Local energies of the spin-½ Heisenberg J₂–J₃ chain

Each site n ∈ ℤ has a spin Sₙ of length ½ (ħ = 1), and

H = Σₙ [Sₙ·Sₙ₊₂ + Sₙ·Sₙ₊₃].

Bound the ground-state energy per site, e, by Barta's inequality with Jastrow functions.

Bounds are rounded outwards (lower ones down, upper ones up), but a fraction's decimal after ≈ is rounded to the nearest. Gaps come from the printed bounds.

No pattern of turns by π about z, repeating every one or two sites, makes all off-diagonal elements negative. So replace each by minus its size, which gives an energy e′ ≤ e. The gaps below include e − e′. The ground state is then nonnegative, so for any ψ > 0, e′ is an average of the local energy Hψ/ψ per site over configurations, and at least its minimum.

For ψ = 1 the local energy is 0.5 on the repeated pattern ↑, −0.5 on ↑↓, −1/6 on ↑↑↓, −1 on ↑↑↓↓ and −7/6 on ↑↑↑↓↓↓, and a search of all patterns finds nothing lower than −7/6 ≈ −1.1667.

For ψ = Πₙ u^(2 SᶻₙSᶻₙ₊₁), lowering Sᶻₙ and raising Sᶻₙ₊₂ multiplies ψ by u^(−2Sᶻₙ₋₁ + 2Sᶻₙ₊₃); lowering Sᶻₙ and raising Sᶻₙ₊₃, by u^(−2Sᶻₙ₋₁ − 2Sᶻₙ₊₁ + 2Sᶻₙ₊₂ + 2Sᶻₙ₊₄) (with the values before the move).

pattern | local energy | at u = 7/6
↑ | 0.5 | 0.5000
↑↓ | −0.5u⁴ | −0.9263
↑↑↓ | 1/6 − (1/3)u² | −0.2870
↑↑↑↓ | −0.25 − 0.25u² | −0.5903
↑↑↓↓ | −1 | −1.0000
↑↑↑↓↓↓ | −2/3 − (1/6)u⁻⁴ − (1/3)u⁻² | −1.00153

Each piece of the local energy depends on at most six consecutive spins, so a configuration is a path through overlapping words, and the lowest is a cycle. The table shows a few, including the lowest from a search of them all, the pattern ↑↑↑↓↓↓, so e ≥ −1.0016.

For ψ = Πₙ u^(2 (SᶻₙSᶻₙ₊₂ + SᶻₙSᶻₙ₊₃)), lowering Sᶻₙ and raising Sᶻₙ₊₂ multiplies ψ by u^(−2Sᶻₙ₋₃ − 2Sᶻₙ₋₂ + 2Sᶻₙ₋₁ − 2Sᶻₙ₊₃ + 2Sᶻₙ₊₄ + 2Sᶻₙ₊₅); lowering Sᶻₙ and raising Sᶻₙ₊₃, by u^(−2Sᶻₙ₋₃ − 2Sᶻₙ₋₂ + 2Sᶻₙ₊₁ − 2Sᶻₙ₊₂ + 2Sᶻₙ₊₅ + 2Sᶻₙ₊₆).

pattern | local energy | at u = 9/11
↑ | 0.5 | 0.5000
↑↓ | −0.5u⁻² | −0.7469
↑↑↓ | 1/6 − (1/3)u⁻⁴ | −0.5772
↑↑↑↓ | −0.25 − 0.25u² | −0.4174
↑↑↓↓ | −0.25 − 0.75u² | −0.7521
↑↑↑↓↓↓ | −1/3 − (1/3)(u² + u⁴) − (1/6)u⁶ | −0.75585

With words of ten spins, the search finds no cycle below the pattern ↑↑↑↓↓↓, so e ≥ −0.7559.

A matrix-product state of bond dimension 32 gives e ≤ −0.600. Each row below optimizes one factor for every product of z components of its type and of even degree. The factors printed above were simplified, so a row of the same type can do better. A gap is the distance to −0.600 as a fraction of |e| ≈ 0.600.

products | factors | e ≥ | gap | some lowest patterns | time
pairs, distance ≤ 1 | 1 | −1.00001 | 67% | ↑↑↓↓, ↑↑↑↓↓↓ | 0.01 s
pairs, distance ≤ 2 | 2 | −0.991 | 65% | ↑↓, ↑↑↓↓, ↑↑↑↓↓↓ | 0.01 s
pairs, distance ≤ 3 | 3 | −0.752 | 25% | ↑↓, ↑↑↑↓↓↓, ↑↑↑↑↑↓↓↓↓↓ | 0.01 s
pairs, distance ≤ 4 | 4 | −0.752 | 25% | ↑↓, ↑↑↑↓↓↓, ↑↑↑↑↑↓↓↓↓↓ | 0.02 s
pairs, distance ≤ 5 | 5 | −0.740 | 23% | ↑↑↓↓, ↑↑↑↓↓↓, ↑↑↓↑↑↓↓↑↓↓ | 0.1 s
pairs, distance ≤ 6 | 6 | −0.738 | 23% | ↑↓, ↑↑↓↓, ↑↑↑↓↓↓ | 0.5 s
degree ≤ 4, distance ≤ 5 | 15 | −0.722 | 20% | ↑↑↓↓, ↑↑↑↓↓↓, ↑↑↓↑↓↓ | 0.3 s
degree ≤ 4, distance ≤ 6 | 26 | −0.716 | 19% | ↑↑↓↓, ↑↓↑↓↓, ↑↑↑↓↓↓ | 5 s

So local energies and that state give −0.716 ≤ e ≤ −0.600. The lower bound comes from the optimized factors of the row “degree ≤ 4, distance ≤ 6”, by a separate certificate that is not printed. For comparison, locally translation-invariant density matrices on nine spins give e ≥ −0.654 (0.4 s), a gap of 0.054, which is 2.1 times narrower than the 0.116 of local energies. Altogether, with those density matrices, −0.654 ≤ e ≤ −0.600.